The order of the low levels of Li₃He⁹⁺ (line, R = 1 bohr)

Two electrons move in the continuum around fixed nuclei: Li(1), Li(2), Li(3) and He lie on a line in that order, with spacing R, where R = 1. In atomic units Ĥ = h₁ + h₂ + 1/r₁₂, with h = −∇²/2 − 3/r_Li(1) − 3/r_Li(2) − 3/r_Li(3) − 2/r_He. Energies omit the nuclear repulsion, 6/1 + 2·9/1 + 6/2 + 9/2 + 6/3 = 33.5. The point group is C∞v, of whose rotations about the z axis only multiples of 45° are used to sort the states. Levels are numbered 1¹Σ⁺, 2¹Σ⁺, … in each sector. How much of their order can be proved?

Bounds are rounded outwards (lower ones down, upper ones up). Gaps come from the printed numbers.

The states of h below −3.99 are counted by the eigenvalues above 1 of its Birman–Schwinger kernel. Expanding that in 1540 Sturmians, with a bound on the rest, shows that eigenvalue number 16 is at most 0.971, so there are only 15: 7×σ + 3×π + δ. Gaussian orbitals |i⟩ approximate those, and 2×π + 3×σ more allow for correlation. Bounds on their residuals prove h ≥ Σ eᵢ|i⟩⟨i| − 3.99(1 − P), where P projects on all 22. These are the main ones used below, with their radius about the centre of charge, their mean inverse distance from each kind of centre (which shows where they sit) and their e:

orbital | √⟨r²⟩ | ⟨1/r_Li(1)⟩ | ⟨1/r_Li(2)⟩ | ⟨1/r_Li(3)⟩ | ⟨1/r_He⟩ | e
1σ | 0.704 | 0.95 | 2.43 | 1.62 | 0.62 | −11.909
2σ | 0.985 | 1.21 | 1.38 | 2.18 | 0.81 | −10.473
3σ | 1.28 | 2.45 | 1.53 | 0.92 | 0.54 | −8.963
4σ | 1.60 | 0.48 | 0.73 | 1.23 | 2.14 | −6.848

Without repulsion a configuration has its bare energy, the sum of its e. A state with an electron outside P is only known to lie above −11.909 − 3.99 = −15.899, a ceiling on every bound from these orbitals. Bazley's projection restores part of the repulsion: by Cauchy–Schwarz, 1/r₁₂ is at least the operator that is (Q r₁₂ Q)⁻¹ on a set Q of configurations and 0 elsewhere, so that replacement lowers every level. Here Q holds all 484 products, and the true Ĥ in the same space gives upper bounds (14 s). Each gap is relative to the level's distance below the one-electron ion at −11.904.

level | leading configuration (uncertified) | its bare energy | lower | upper | gap
1¹Σ⁺ | (1σ)² 95% | −11.909 − 11.909 = −23.818 | −22.499 | −22.402 | 0.92%
1³Σ⁺ | 1σ 2σ 99% | −11.909 − 10.473 = −22.382 | −21.578 | −21.549 | 0.30%
2¹Σ⁺ | 1σ 2σ 92% | −11.909 − 10.473 = −22.382 | −21.022 | −20.889 | 1.5%
2³Σ⁺ | 1σ 3σ 98% | −11.909 − 8.963 = −20.872 | −20.050 | −20.004 | 0.57%
3¹Σ⁺ | (2σ)² 54% | −10.473 − 10.473 = −20.946 | −20.021 | −19.920 | 1.3%
4¹Σ⁺ | 1σ 3σ 53% | −11.909 − 8.963 = −20.872 | −19.520 | −19.311 | 2.8%
3³Σ⁺ | 2σ 3σ 98% | −10.473 − 8.963 = −19.436 | −18.737 | −18.695 | 0.62%
5¹Σ⁺ | 2σ 3σ 65% | −10.473 − 8.963 = −19.436 | −18.311 | −18.161 | 2.4%
4³Σ⁺ | 1σ 4σ 98% | −11.909 − 6.848 = −18.757 | −18.100 | −18.057 | 0.70%

The same calculation puts every other level at −17.972 or above, so exactly 5·1 + 4·3 = 17 states lie lower, counting each level's spin and spatial degeneracy. The proved order is 1¹Σ⁺ < 1³Σ⁺ < 2¹Σ⁺ < {2³Σ⁺, 3¹Σ⁺} < 4¹Σ⁺ < 3³Σ⁺ < 5¹Σ⁺ < 4³Σ⁺, with overlapping enclosures in braces.

Separate Temple–Lehmann bounds with correlated Gaussians narrow 1¹Σ⁺ to [−22.411956, −22.411001] and 1³Σ⁺ to [−21.551498, −21.550721].

Where one configuration makes up at least half of both a triplet and a singlet of the same symmetry, the best of these enclosures test Hund's rule. The means are those of the pure configuration in each spin:

configuration | levels | ⟨r₁₂⟩ | ⟨1/r₁₂⟩ | singlet − triplet | lower level
1σ 2σ | 1³Σ⁺, 2¹Σ⁺ | 1.36, 0.831 | 0.845, 1.65 | [0.528721, 0.662498] | triplet
1σ 3σ | 2³Σ⁺, 4¹Σ⁺ | 1.31, 1.21 | 0.875, 1.32 | [0.484, 0.739] | triplet
2σ 3σ | 3³Σ⁺, 5¹Σ⁺ | 1.75, 1.14 | 0.717, 1.39 | [0.384, 0.576] | triplet